Weighted cluster bounds for the ionic Hubbard model on the orthogonal-dimer chain at n = 1

Spin-½ electrons move on an infinite one-dimensional lattice with sites A, B, C and D in each cell. Each cell's bonds, with the far end's cell offset in brackets, are of three types:
  α (sides): A–B, A–C, B–D, C–D, with t = 1
  β (dimers): B–C, with t = 2
  γ (dimers): D–A(1), with t = 2
Each site has three bonds.

  H = −Σ_bonds t T_ij + Σ_sites [U d_i + ε n_i],

with T_ij = Σ_σ (c†_iσ c_jσ + h.c.), n_i = n_i↑ + n_i↓ and d_i = n_i↑ n_i↓. Here U = 2; ε = 3 on A and D; ε = −3 on B and C. There is n = 1 electron per site, and e is the ground-state energy per site. How well do clusters of 2 to 8 sites, and stars, bound e from below?

Bounds are rounded outwards (lower ones down, upper ones up), and levels are rounded down unless marked “about”. Unless stated otherwise, gaps and percentages come from the printed numbers.

Single bonds. Sharing each site's terms equally among its bonds writes H as a sum of two-site operators h.
  α, 4 per cell (1 = A, 2 = B): h = −T_12 + (2/3)(d_1 + d_2) + n_1 − n_2. With N = 0 to 4 electrons the lowest levels are 0, −√2 ≥ −1.4143, −2.3553, 2/3 − √2 ≥ −0.7476 and 4/3.
  β, 1 per cell (1 = B, 2 = C): h = −2 T_12 + (2/3)(d_1 + d_2) − (n_1 + n_2). The levels are 0, −3, −5/3 − (1/3)√145 ≥ −5.6806, −13/3 and −8/3.
  γ, 1 per cell (1 = D, 2 = A): h = −2 T_12 + (2/3)(d_1 + d_2) + (n_1 + n_2). The levels are 0, −1, 7/3 − (1/3)√145 ≥ −1.6806, 5/3 and 16/3.
The minima add, so e ≥ [4 × (−2.3553) − 5.6806 − 1.6806]/4 = −4.1956.

Stars. Give each site its own terms, with μ = 1, and half of each of its bonds. Its neighbours then enter through a single orbital 2, with hopping ½√(Σt²).
  A and D: Σt² = 2 × 1² + 2², so h = −√1.5 T_12 + 2 d_1 + 2 n_1, with lowest levels 0, 1 − 0.5√10 ≥ −0.5812, −1.1143, 4 − 0.5√22 ≥ 1.6547 and 6 for N = 0 to 4.
  B and C: Σt² = 2 × 1² + 2², so h = −√1.5 T_12 + 2 d_1 − 4 n_1, with lowest levels 0, −2 − 0.5√22 ≥ −4.3453, −7.1143, −5 − 0.5√10 ≥ −6.5812 and −6 for N = 0 to 4.
So e ≥ [2 × (−1.1143) + 2 × (−7.1143) + 1 × 4]/4 = −3.1143.

Upper bounds come from trial states. Uncorrelated sites, filled at random so as to minimize just the on-site terms, have energy −2. A Hartree–Fock state with no appreciable local spins and about equal densities on equivalent sites gives e ≤ −2.3225. A matrix-product state of bond dimension 16 gives e ≤ −2.3237. A gap is the distance from a lower bound to −2.3237, relative to the energy −2 + 2.3237 = 0.3237 gained over the uncorrelated sites.

Anderson's clusters. Averaging a ground state over the lattice's symmetries keeps its energy and gives equivalent terms equal means. The equivalent sites are A ~ D and B ~ C. So if a cluster operator h has the same total coefficient, for each type of term, as one cell of H − μ Σ n_i, then 4e − 4μ = ⟨h⟩, which is at least the lowest level λ of h over all sectors of particle number and Sᶻ. Each bound has its own best μ, and a cluster's means refer to a mixture of the lowest states of h with the right density. Several clusters (I, II, …) may share h, and then their λ add. In equal sharing, each of them counts once for every symmetric copy that it has per cell. The table gives the lower bound on e when each total is shared equally, and when the shares are optimized. Sites are named by position, so B1 is site B of cell 1.
row | sites | shape | bonds | largest sector | equal weights | optimized | gap | seconds
(a) | A0 B0 C0; B0 D0 A1 | triangle; path | 2α 1β; 1α 1γ | 9 | −2.9405 | −2.6749 | 108% | 0.1
(b) | B0 C0 D0 A1 | triangle, one dangling site | 2α 1β 1γ | 36 | −2.5878 | −2.5063 | 56% | <0.1
(c) | A0 B0 C0 D0 A1 | two triangles, one dangling site | 4α 1β 1γ | 100 | −2.4468 | −2.3454 | 6.7% | 0.2
(d) | B0 C0 D0 A1 B1 C1 | two triangles | 4α 2β 1γ | 400 | −2.5035 | −2.5035 | 56% | 0.1
(e) | D0 A1 B1 C1 D1 A2 | two triangles, two dangling sites | 4α 1β 2γ | 400 | −2.3556 | −2.3390 | 4.7% | 0.3
(f) | A0 B0 C0 D0 A1 B1 C1 | three triangles | 6α 2β 1γ | 1225 | −2.4488 | −2.3453 | 6.7% | 2
(g) | A0 B0 C0 D0 A1 B1 C1 D1 | four triangles | 8α 2β 1γ | 4900 | −2.5772 | −2.3370 | 4.1% | 6
With equal weights (d), (f) and (g) each lose to some smaller cluster. Optimized, (c) with 5 sites beats every equal-weight row.

Number the sites as listed, from 1. Row (a) has bonds α 12 13, β 23 in I and α 12, γ 23 in II. Its optimized weights, at μ = 1.15, round to
  h on I = −3.51(T_12 + T_13)/2 − 2 T_23 + 3.27 d_1 + 3.24(d_2 + d_3)/2 + 0.03 n_1 − 7.02(n_2 + n_3)/2.
  h on II = −0.49 T_12 − 2 T_23 + 0.73 d_2 + 0.76 d_1 + 2.1 n_2 + 1.57 n_3 − 1.28 n_1.
With 0, 1, 2, … electrons the lowest levels are about 0.00, −6.46, −12.31, −13.101, −13.103, −11.54, −7.47 on I; 0.00, −1.39, −2.199, −2.193, −2.11, 1.94, 6.27 on II. The proved minima give e ≥ [−13.1028 − 2.1992 + 1.15 × 4]/4 = −2.6755. A separate certificate, not shown, has less rounded coefficients, and its own minima over all particle numbers give −2.6749.

Row (c) has bonds α 12 13 24 34, β 23, γ 45. Its optimized weights, at μ = 0.93, round to
  h = −1.6(T_12 + T_13)/2 − 2.4(T_24 + T_34)/2 − 2 T_23 − 2 T_45 + 1.2 d_1 + 3.17 d_4 − 0.37 d_5 + 4(d_2 + d_3)/2 + 0.09 n_1 + 2.77 n_4 + 1.28 n_5 − 7.86(n_2 + n_3)/2.
The levels are about 0.00, −6.46, −12.14, −13.086, −13.101, −13.102, −13.100, −12.57, −11.07, −6.32, 0.56. The proved minimum gives e ≥ [−13.1025 + 0.93 × 4]/4 ≥ −2.3457. A separate certificate with less rounded coefficients gives −2.3454.

Row (e) has bonds α 23 24 35 45, β 34, γ 12 56. Its optimized weights, at μ = 0.93, round to
  h = −4(T_23 + T_24 + T_35 + T_45)/4 − 2 T_34 − 2(T_12 + T_56)/2 − 0.47(d_1 + d_6)/2 + 4.47(d_2 + d_5)/2 + 4(d_3 + d_4)/2 + 1.34(n_1 + n_6)/2 + 2.8(n_2 + n_5)/2 − 7.86(n_3 + n_4)/2.
The levels are about 0.00, −6.45, −12.12, −13.063, −13.076, −13.076, −13.077, −12.89, −12.78, −10.49, −7.86, −3.81, 0.56. The proved minimum gives e ≥ [−13.0774 + 0.93 × 4]/4 ≥ −2.3394. A separate certificate with less rounded coefficients gives −2.3390.

Row (g) has bonds α 12 13 24 34 56 57 68 78, β 23 67, γ 45. In its certificate, at μ = 0.93, h is the sum over rows of the coefficient times the average of the operators.
operators | equal share | mean at equal shares (uncertified) | optimized coefficient, rounded
T_ij on α bonds, total −4:
  T_12, T_13, T_68, T_78 | 1/2 | 0.57 | −1.5
  T_24, T_34, T_56, T_57 | 1/2 | 0.19 | −2.5
d_i on A and D, total 4:
  d_1, d_8 | 1/2 | 0.002 | 1.13
  d_4, d_5 | 1/2 | 0.22 | 2.87
n_i on A and D, total 4.14:
  n_1, n_8 | 1/2 | 0.10 | −0.15
  n_4, n_5 | 1/2 | 1.01 | 4.29
The terms that leave no choice add −2(T_23 + T_67)/2 − 2 T_45 + 4(d_2 + d_3 + d_6 + d_7)/4 − 7.86(n_2 + n_3 + n_6 + n_7)/4.
The levels are about 0.00, −3.28, −6.48, −9.35, −12.11, −12.58, −13.055, −13.065, −13.068, −13.070, −13.01, −12.62, −12.07, −11.28, −10.17, −5.12, 0.56. The proved minimum gives e ≥ [−13.0697 + 0.93 × 4]/4 ≥ −2.3375. A separate certificate with less rounded coefficients gives −2.3370. Equal weights let ⟨n_4⟩ exceed ⟨n_1⟩ by 0.91, and the optimum brings both to about 0.12.

Reweighting (g) gains 0.2402, or 95% of its gap at equal weights. By the unrounded bounds of separate runs, reweighting only n_i gives 97% of that gain, only d_i gives 37% and only T_ij gives 24%. Reweighting all but n_i gives 47%, all but d_i gives over 99% and all but T_ij gives 97%.

The gap 0.0133 of (g) splits among the terms of H by the difference of their uncertified means:
term | coefficient per site | mean in the bound | in the best trial state | part of the gap
T_ij on α bonds | −1 | 0.58661 | 0.57258 | 0.0140
T_ij on β bonds | −0.5 | −0.18642 | −0.19557 | 0.0046
T_ij on γ bonds | −0.5 | 0.16685 | 0.10102 | 0.0329
d_i on A and D | 1 | 0.00246 | 0.00180 | −0.0007
d_i on B and C | 1 | 0.88347 | 0.90182 | 0.0184
n_i on A and D | 1.5 | 0.11799 | 0.09931 | −0.0280
n_i on B and C | −1.5 | 1.88201 | 1.90069 | −0.0280
These approximate parts add up to 0.0132.

Result: −2.3370 ≤ e ≤ −2.3237, a gap of 4.1%. The lower bound comes from the separate certificate for row (g).